The mixture A₁₀B in a three-dimensional trap, with Gaussian forces

Ten bosons A of mass 4 and one particle B of mass 1 move in ℝ³, each with p²/2m + ½mx² (ħ = ω = 1). A pair at distance r has V = 0.5 exp(−r²/2.25) for AA and V = −1.5 exp(−r²/2.25) for AB. E is the ground-state energy.

Bounds, including those on the pairs' levels, are rounded outwards (lower ones down, upper ones up). The gap and percentages come from the printed numbers.

The total mass is 40 + 1 = 41. Post's identity makes H − 3/2 a sum of pair terms ½wp² + ½kr² + V, with k = mm′/41 and w = (m + m′)²/(41mm′). Bazley's projection certifies their levels.
pair | number | k | w | √(wk) | first order | level ≥
AA | 45 | 16/41 | 4/41 | 0.1951 | 0.2927 + 0.3700 | 0.6404
AB | 10 | 4/41 | 25/164 | 0.12195 | 0.1829 − 0.7731 | −0.8596
So E ≥ 1.5 + 45 × 0.6404 − 10 × 0.8596 = 21.7220.

The internal kinetic energy of A₁₀ can be reshared, since any normalized mix of pᵢ − P/N, pⱼ − P′/N′ and two species' relative momentum is conjugate to r, with P and P′ their total momenta. A share s from N bosons of total mass M gives like pairs w = 4s/M, and n unlike pairs √w = Σ√(s(N − 1)²/Mn) + √((M + M′)²/41MM′n). A gives 0.66 (was 40/41) to AA and 0.34 (was 1/41) to AB (0.29 s to optimize).
pair | w, rounded down | √(wk) | first order | level ≥
AA | 0.66 × 1/10 ≥ 0.066000 | 0.16049 | 0.2407 + 0.3887 | 0.6068
AB | [√(0.34 × 81/400) + √(41/400)]² ≥ 0.33936 | 0.18196 | 0.2729 − 0.6065 | −0.5891
Now E ≥ 1.5 + 45 × 0.6068 − 10 × 0.5891 = 22.9150.

From above take exp(−½Σar²), with a = 0.28 for AA and 0.28 for AB. A pair has ⟨r²⟩ = (3/2)R and ⟨exp(−r²/2.25)⟩ = (1 + R/2.25)^(−3/2), where R is its resistance in a network of conductances a. Modes within A have stiffness 10 × 0.28 + 1 × 0.28 = 3.08. Energies are rounded up.
pair | R | (3/4)a(1/m + 1/m′) | (3/4)kR | ⟨V⟩ | all such pairs
AA | 2/3.08 ≈ 0.64935 | 0.10500 | 0.19006 | 0.34182 | 28.65960
AB | (9/10)/3.08 + 1/2.800 ≈ 0.64935 | 0.26250 | 0.04752 | −1.02544 | −7.15420
With the centre of mass, E ≤ 23.0054.

So 22.9150 ≤ E ≤ 23.0054. The gap 0.0904 is 0.35% of the trial state's Σ|⟨V⟩| = 25.6, and resharing closed 93% of Post's. Gaussians of the unrounded widths overshoot the reshared levels by totals of 0.0590 for AA and 0.0314 for AB, leaving under 0.0001 for the trial state's extra kinetic energy and rounding. Repulsion wins, as E is above the free 16.5.

Changing only AB gives:
V for AB | A's share to AB | Post | reshared | upper
1.5 exp(−r²/2.25) | 0.027 | 35.627 | 35.630 | 36.853
−0.75 exp(−r²/2.25) | 0.2 | 27.385 | 27.863 | 27.946
−3 exp(−r²/2.25) | 0.55 | 9.431 | 12.193 | 12.285